Density-matrix bounds for 1-hydroxybutadiene (C₄H₆O) as it twists about C1–C2, (6e, 5o)

The model geometry is planar Cs, with these bond lengths in Å: C1–C2 1.33; C2–C3 1.44; C3–C4 1.33; C4–O 1.35; C1–H1 1.08; C1–H2 1.08; C2–H3 1.08; C3–H4 1.08; C4–H5 1.08; O–H6 0.97. Angles: C4–C3–C2 123°, C1–C2–C3 124°, O–C4–C3 126°, H4–C3–C2 117°, H3–C2–C3 116°, H5–C4–C3 123°, H1–C1–C2 122°, H2–C1–C2 122°, H6–O–C4 110°. Dihedrals: C4–C3–C2–C1 180°, O–C4–C3–C2 180°, H1–C1–C2–C3 0°, H6–O–C4–C3 0°. From there the two halves turn rigidly about C1–C2, until the dihedral H1–C1–C2–C3 is θ = 0°, 20°, 40°, 55°, 70°, 80° and 90°. At each point H is the Coulomb Hamiltonian of 6 electrons in the 5 natural orbitals of a singlet CASSCF/6-31G solution, with 16 inner orbitals kept full. This finite model is defined by its integrals in double precision, and its lower bounds say nothing about the continuum.

Orbitals at 0° (main atomic weights):
1: σ(C4–O, C4–H5); C4 2s 21%, H5 1s 18%, C3 2p 15%
2: π(C–C); C3 2p 38%, C2 2p 30%, C4 2p 18%
3: π(C1–C2, C3–C4); C1 2p 37%, C4 2p 25%, C2 2p 19%
4: π*(C1–C2, C3–C4); C1 2p 34%, C4 2p 30%, C2 2p 21%
5: π*(C–C); C3 2p 34%, C2 2p 30%, C4 2p 20%

E(θ) is H's lowest singlet eigenvalue, in millihartree (mEh) from −229.683 hartree. The correlation energy will mean its depth below Φ, the closed-shell determinant of these orbitals with most weight in that state (or the lowest, where none has any). How do the lower bounds hold up along this path, and do MP2 or coupled cluster fall below them?

Energy bounds are rounded outwards (lower ones down, upper ones up), and MP2, CCSD and CCSD(T) energies towards E. The bounds' gaps, and the percentages that follow, come from the printed numbers, and are rounded up where marked ≤.

⟨H⟩ is linear in the one- and two-electron density matrices (the moments), so its minimum under conditions that every state obeys is a lower bound, here certified in interval arithmetic. The minimizing moments are called the optimum. With annihilators a, occupations n = a†a and their total N, ⟨B†B⟩ ≥ 0 for any linear combination B of monomials aa (D), a†a† (Q) or a†a (G). For aaa (T1) or a†aa (T2), the three-electron terms cancel in ⟨B†B + BB†⟩ ≥ 0. The moments are spin-invariant, and obey the sum rules ⟨X(N − 6)⟩ = ⟨XS_z⟩ = 0 for X = 1 or a†a.

Full CI gives the trial state Ψ, which is numerically exact, so the gaps below are the lower bounds' own slack.
θ | natural occupations | weight of Φ | correlation energy | E ≤
0° | 2.00 1.94 1.88 0.12 0.06 | 0.91 | 59.7 | −59.266
20° | 2.00 1.93 1.88 0.13 0.07 | 0.91 | 60.6 | −51.315
40° | 2.00 1.93 1.85 0.15 0.07 | 0.89 | 63.6 | −28.097
55° | 2.00 1.93 1.80 0.20 0.07 | 0.86 | 68.8 | −2.228
70° | 2.00 1.92 1.65 0.35 0.08 | 0.79 | 80.9 | 27.040
80° | 2.00 1.91 1.40 0.59 0.09 | 0.67 | 99.8 | 43.437
90° | 2.00 1.91 1.00 1.00 0.09 | < 0.01 | 214 | 50.248
At 90°, Φ's low weight depends on the choice of orbitals: Ψ's leading configuration has two open shells, and mixing those gives a closed-shell determinant with at least half that configuration's weight.
At 90°, Φ is a poor reference. It may lie well above the Hartree–Fock determinant, which would make the relative gaps there look smaller.

Lower bounds, with each gap as a share of the correlation energy:
θ | DQ | DQG | DQG+T1 | DQG+T1+T2
0° | −79.8 (34%) | −60.844 (2.6%) | −59.312 (0.077%) | −59.268 (≤ 0.0034%)
20° | −71.9 (34%) | −52.945 (2.7%) | −51.369 (0.089%) | −51.316 (≤ 0.0017%)
40° | −48.9 (33%) | −29.910 (2.9%) | −28.169 (0.11%) | −28.099 (≤ 0.0032%)
55° | −25.4 (34%) | −4.32 (3.0%) | −2.330 (0.15%) | −2.230 (≤ 0.0030%)
70° | −10.9 (47%) | 24.68 (2.9%) | 26.874 (0.21%) | 27.038 (≤ 0.0025%)
80° | −14.3 (58%) | 41.09 (2.4%) | 43.242 (0.20%) | 43.434 (0.0030%)
90° | −17.0 (31%) | 48.18 (0.97%) | 50.079 (0.079%) | 50.247 (≤ 0.00047%)
mean seconds | 0.03 | 0.06 | 0.09 | 0.4

Next is the DQG optimum, uncertified. An eigenvalue is the least value of a condition's mean square over B with coefficients of norm 1 (– if above −10⁻⁵).
θ | DQG gap | largest difference from Ψ's occupations | T1 eigenvalue | T2 eigenvalue | gap closed by T1
0° | 1.578 | 0.0029 | −0.0073 | −0.012 | 97%
20° | 1.630 | 0.0029 | −0.0074 | −0.012 | 97%
40° | 1.813 | 0.0032 | −0.0074 | −0.012 | 96%
55° | 2.092 | 0.0039 | −0.0071 | −0.012 | 95%
70° | 2.36 | 0.0044 | −0.0081 | −0.013 | 93%
80° | 2.347 | 0.010 | −0.0090 | −0.015 | 92%
90° | 2.068 | 0.0031 | −0.0076 | −0.013 | 92%

At 0°, Ψ has the leading weights |22200⟩ 0.910, |21111⟩ 0.036, |22020⟩ 0.034 (digits are occupations of that point's natural orbitals, in order). The DQG optimum violates T2, for example on orbitals 2 [π(C–C)], 4 [π*(C1–C2, C3–C4)] and 5 [π*(C–C)]. Take B₁ = a†₂↓a₄↑a₂↑ and B₂ = a†₅↓a₅↑a₄↑ (braces are anticommutators).
rounded mean of | Ψ | DQG
{B₁†, B₁} = n₂↑(1−n₂↓)n₄↑ + (1−n₂↑)n₂↓(1−n₄↑) = n₂↓ − n₂↑n₂↓ + n₂↑n₄↑ − n₂↓n₄↑ | 0.013 | 0.004
{B₂†, B₂} = n₄↑n₅↑(1−n₅↓) + (1−n₄↑)(1−n₅↑)n₅↓ | 0.001 | 0.000
{B₁†, B₂} = −[n₄↑ + (1−n₄↑)]a†₂↑a†₅↓a₅↑a₂↓ = −a†₂↑a†₅↓a₅↑a₂↓ | −0.004 | −0.006
For B = B₁ + B₂, the last column gives ⟨B†B + BB†⟩ = 0.004 + 0.000 − 2×0.006 = −0.008, against 0.006 in Ψ. Alone, this 2×2 block gives E ≥ −60.388, closing 29% of the gap.

That optimum also violates T1, for example on orbitals 2 [π(C–C)], 3 [π(C1–C2, C3–C4)] and 5 [π*(C–C)]. Take B₁ = a₅↑a₃↑a₂↓ and B₂ = a₅↓a₃↑a₂↑.
rounded mean of | Ψ | DQG
{B₁†, B₁} = n₂↓n₃↑n₅↑ + (1−n₂↓)(1−n₃↑)(1−n₅↑) = 1 − n₂↓ − n₃↑ − n₅↑ + n₂↓n₃↑ + n₂↓n₅↑ + n₃↑n₅↑ | 0.013 | 0.004
{B₂†, B₂} = n₂↑n₃↑n₅↓ + (1−n₂↑)(1−n₃↑)(1−n₅↓) | 0.001 | 0.000
{B₁†, B₂} = [n₃↑ + (1−n₃↑)]a†₂↓a†₅↑a₅↓a₂↑ = a†₂↓a†₅↑a₅↓a₂↑ | 0.004 | 0.006
For B = B₁ − B₂, the last column gives ⟨B†B + BB†⟩ = 0.004 + 0.000 − 2×0.006 = −0.008, against 0.006 in Ψ. Alone, this 2×2 block gives E ≥ −60.426, closing 26% of the gap.

At 70°, where the DQG gap is largest in mEh, Ψ has the leading weights |22200⟩ 0.788, |22020⟩ 0.153, |21111⟩ 0.033. The DQG optimum violates T1, for example on orbitals 2 [π(C2–C3, C3–C4)], 3, 4 [mixed] and 5 [π*(C2–C3, C3–C4)]. Take B₁ = a₅↑a₄↓a₂↑ and B₂ = a₄↓a₄↑a₃↑.
rounded mean of | Ψ | DQG
{B₁†, B₁} = n₂↑n₄↓n₅↑ + (1−n₂↑)(1−n₄↓)(1−n₅↑) = 1 − n₂↑ − n₄↓ − n₅↑ + n₂↑n₄↓ + n₂↑n₅↑ + n₄↓n₅↑ | 0.0231 | 0.0186
{B₂†, B₂} = n₃↑n₄↑n₄↓ + (1−n₃↑)(1−n₄↑)(1−n₄↓) | 0.0031 | 0.0022
{B₁†, B₂} = −[n₄↓ + (1−n₄↓)]a†₂↑a†₅↑a₄↑a₃↑ = −a†₂↑a†₅↑a₄↑a₃↑ | −0.0072 | −0.0099
In the last column the cross term's size exceeds the Cauchy–Schwarz limit √(0.0186×0.0022) = 0.0064. For B = B₁ + 2B₂, ⟨B†B + BB†⟩ = 0.0186 + 4×0.0022 − 4×0.0099 = −0.0122, against 0.0067 in Ψ. Alone, this 2×2 block gives E ≥ 24.89, closing 8.9% of the gap.

That optimum also violates T2, for example on orbitals 2 [π(C2–C3, C3–C4)], 3, 4 [mixed] and 5 [π*(C2–C3, C3–C4)]. Take B₁ = a†₅↓a₅↑a₂↑ and B₂ = a†₅↓a₄↑a₃↑.
rounded mean of | Ψ | DQG
{B₁†, B₁} = n₂↑n₅↑(1−n₅↓) + (1−n₂↑)(1−n₅↑)n₅↓ = n₅↓ + n₂↑n₅↑ − n₂↑n₅↓ − n₅↑n₅↓ | 0.0230 | 0.0182
{B₂†, B₂} = n₃↑n₄↑(1−n₅↓) + (1−n₃↑)(1−n₄↑)n₅↓ | 0.0032 | 0.0020
{B₁†, B₂} = [(1−n₅↓) + n₅↓]a†₂↑a†₅↑a₄↑a₃↑ = a†₂↑a†₅↑a₄↑a₃↑ | 0.0072 | 0.0099
In the last column the cross term's size exceeds the Cauchy–Schwarz limit √(0.0182×0.0020) = 0.0060. For B = B₁ − 2B₂, ⟨B†B + BB†⟩ = 0.0182 + 4×0.0020 − 4×0.0099 = −0.0134, against 0.0070 in Ψ. Alone, this 2×2 block gives E ≥ 24.87, closing 8.1% of the gap.

At 90°, Ψ has the leading weights |22110⟩ 0.930, |21111⟩ 0.045, |20112⟩ 0.022. The DQG optimum violates T2, for example on orbitals 2 [π(C2–C3, C3–C4)], 3 [C1 2p], 4 [nonbonding] and 5 [π*(C2–C3, C3–C4)]. Take B₁ = a†₂↓a₅↑a₃↑, B₂ = a†₅↓a₃↑a₂↑ and B₃ = a†₄↓a₄↑a₃↑.
rounded mean of | Ψ | DQG
{B₁†, B₁} = (1−n₂↓)n₃↑n₅↑ + n₂↓(1−n₃↑)(1−n₅↑) = n₂↓ − n₂↓n₃↑ − n₂↓n₅↑ + n₃↑n₅↑ | 0.4761 | 0.4845
{B₂†, B₂} = n₂↑n₃↑(1−n₅↓) + (1−n₂↑)(1−n₃↑)n₅↓ | 0.4761 | 0.4830
{B₃†, B₃} = n₃↑n₄↑(1−n₄↓) + (1−n₃↑)(1−n₄↑)n₄↓ | 0.0302 | 0.0209
{B₁†, B₂} = [n₃↑ + (1−n₃↑)]a†₅↑a†₅↓a₂↓a₂↑ = a†₅↑a†₅↓a₂↓a₂↑ | −0.1423 | −0.1651
{B₁†, B₃} = −[n₃↑ + (1−n₃↑)]a†₄↓a†₅↑a₄↑a₂↓ = −a†₄↓a†₅↑a₄↑a₂↓ | −0.0966 | −0.0919
{B₂†, B₃} = [n₃↑ + (1−n₃↑)]a†₂↑a†₄↓a₅↓a₄↑ = a†₂↑a†₄↓a₅↓a₄↑ | 0.0966 | 0.0919
For B = B₁ − B₂ + 6B₃, the last column gives ⟨B†B + BB†⟩ = 0.4845 + 0.4830 + 36×0.0209 + 2×0.1651 − 12×0.0919 − 12×0.0919 = −0.1555, against 0.0056 in Ψ. Alone, this 3×3 block, the better of two tried, gives E ≥ 49.671, closing 72% of the gap.

MP2, CCSD (iterated from the CISD amplitudes) and CCSD(T) are floating-point values for the same H, on the restricted Hartree–Fock solution that Φ relaxes to. A value below a lower bound is marked with the first rung that shows it. A – means that the method was not run, the reference being too poor, or did not converge. A ? means that the printed bounds do not decide. Unmarked values lie above E.
θ | HOMO–LUMO gap (hartree) | MP2 | CCSD | CCSD(T)
0° | 0.49 | −31.3 | −59.130 | −59.249
20° | 0.48 | −22.6 | −51.184 | −51.307
40° | 0.45 | 3.3 | −27.999 | −28.131 < DQG+T1+T2
55° | 0.41 | 34.1 | −2.228 ? | −2.377 < DQG+T1
70° | 0.36 | 74.8 | 26.64 < DQG+T1 | 26.45 < DQG+T1
80° | 0.31 | 108.7 | 42.21 < DQG+T1 | 41.89 < DQG+T1
90° | – | – | – | –
CCSD(T) is below this H's exact energy at 40°, 55°, 70° and 80°, at 80° by at least 43.434 − 41.89 = 1.544 mEh (1.5% of the correlation energy). CCSD is below this H's exact energy at 70° and 80°, at 80° by at least 43.434 − 42.21 = 1.224 mEh (1.2% of the correlation energy).

One point's lower bound and another's upper bound enclose E(90°) − E(0°), which the trial energies put at 109.514.
conditions | at least | at most | width over that
DQG | 48.18 − (−59.266) = 107.446 | 50.248 − (−60.844) = 111.092 | 3.3%
DQG+T1 | 50.079 − (−59.266) = 109.345 | 50.248 − (−59.312) = 109.56 | 0.20%
DQG+T1+T2 | 50.247 − (−59.266) = 109.513 | 50.248 − (−59.268) = 109.516 | 0.0027%
DQG proves that 0° is the lowest of these points in this orbital space, whereas DQ cannot rule out 20°.